Moments of a positive wave function for a sextic potential in two dimensions

(a) A particle in two dimensions has H = −∇² + V with V = r⁶ + r⁴ − 4r² (ħ²/2m = 1). E₀ is its lowest energy with angular momentum ℓ = 1. Enclose E₀ by the method of Handy and Bessis, with no trial state.
(b) As in (a), with V = r⁶ + r⁴ − 10r².

Bounds are rounded outwards (lower ones down, upper ones up). Gaps and percentages come from the rounded numbers as printed.

(a) Writing ψ = re^(iθ)f(r) makes f a radial function in 4 dimensions, with ∇²f = f″ + 3f′/r and weight r³.

The lowest eigenfunction f is positive, so μₙ = (r²ⁿ e^(−r⁴/4 − r²/4), f) are moments of a positive measure; set μ₀ = 1. Moving H onto the test function gives Eμₙ = (H(r²ⁿ e^(−r⁴/4 − r²/4)), f), which fixes each next moment.

Eμ₀ = 2μ₀ + 7μ₁/4 gives μ₁ = (4E − 8)/7. Now μ₁ ≥ 0, that is E ≥ 2.

Eμ₁ = −8μ₀ + 4μ₁ + 23μ₂/4 gives μ₂ = (16E² − 96E + 352)/161. By Cauchy–Schwarz, μ₀μ₂ − μ₁² ≥ 0, that is −8E² + 25E + 31 ≥ 0. Its real zeros are near −0.951 and 4.0757. It is negative for E ≥ 4.08, so E₀ < 4.08.

Eμ₂ = −24μ₁ + 6μ₂ + 39μ₃/4 gives μ₃ = (64E³ − 768E² + 12544E − 26112)/6279. By Cauchy–Schwarz, μ₁μ₃ − μ₂² ≥ 0, that is −8E⁴ + 73E³ + 970E² − 4052E − 54 ≥ 0. Its real zeros are near −9.43, −0.0133, 3.6018 and 15.0. It is negative on [2, 3.6], so E₀ > 3.6.

Eμ₃ = −48μ₂ + 8μ₃ + 55μ₄/4 gives μ₄ = (256E⁴ − 5120E³ + 194560E² − 1224704E + 3471360)/345345. By Cauchy–Schwarz, μ₂μ₄ − μ₃² ≥ 0, that is −8E⁶ + 153E⁵ + 2849E⁴ − 38988E³ − 175532E² + 759384E + 1239480 ≥ 0. Its real zeros are near −15.9, −5.58, −1.35, 3.8921, 13.7 and 24.3. It is negative on [3.9, 4.08], so E₀ < 3.9.

So 3.60 ≤ E₀ ≤ 3.90, a gap of 5.1% of the height above the bottom of the well (5.83). Numerically (uncertified) E₀ ≈ 3.769. On the same scale the lower bounds 2.00 and 3.60 miss it by 30% and 2.9%, and the upper bounds 4.08 and 3.90 by 5.3% and 2.2%.

(b) Eμ₀ = 2μ₀ − 17μ₁/4 gives μ₁ = (8 − 4E)/17. Now μ₁ ≥ 0, that is E ≤ 2.

Eμ₁ = −8μ₀ + 4μ₁ − μ₂/4 gives μ₂ = (16E² − 96E − 416)/17. By Cauchy–Schwarz, μ₀μ₂ − μ₁² ≥ 0, that is 8E² − 49E − 223 ≥ 0. Its real zeros are near −3.04110 and 9.17. It is negative on [−3.041, 2], so E₀ < −3.041.

Eμ₂ = −24μ₁ + 6μ₂ + 15μ₃/4 gives μ₃ = (64E³ − 768E² + 256E + 10752)/255. By Cauchy–Schwarz, μ₁μ₃ − μ₂² ≥ 0, that is −8E⁴ + 97E³ + 106E² − 2420E − 4902 ≥ 0. Its real zeros are near −3.084879, −2.53, 8.51 and 9.23. It is negative for E ≤ −3.0849, so E₀ > −3.0849.

Eμ₃ = −48μ₂ + 8μ₃ + 31μ₄/4 gives μ₄ = (256E⁴ − 5120E³ + 71680E² − 241664E − 1542144)/7905. By Cauchy–Schwarz, μ₂μ₄ − μ₃² ≥ 0, that is −8E⁶ + 177E⁵ + 449E⁴ − 19500E³ + 4948E² + 434328E + 737208 ≥ 0. Its real zeros are near −8.89, −3.073743, −2.32, 8.43, 9.21 and 18.8. It is negative on [−3.0737, −3.041], so E₀ < −3.0737.

So −3.0849 ≤ E₀ ≤ −3.0737, a gap of 0.18% of the height above the bottom of the well (6.30). Numerically (uncertified) E₀ ≈ −3.07690. On the same scale the lower bound misses it by 0.13%, and the upper bounds 2.0000, −3.0410 and −3.0737 by 81%, 0.57% and 0.051%.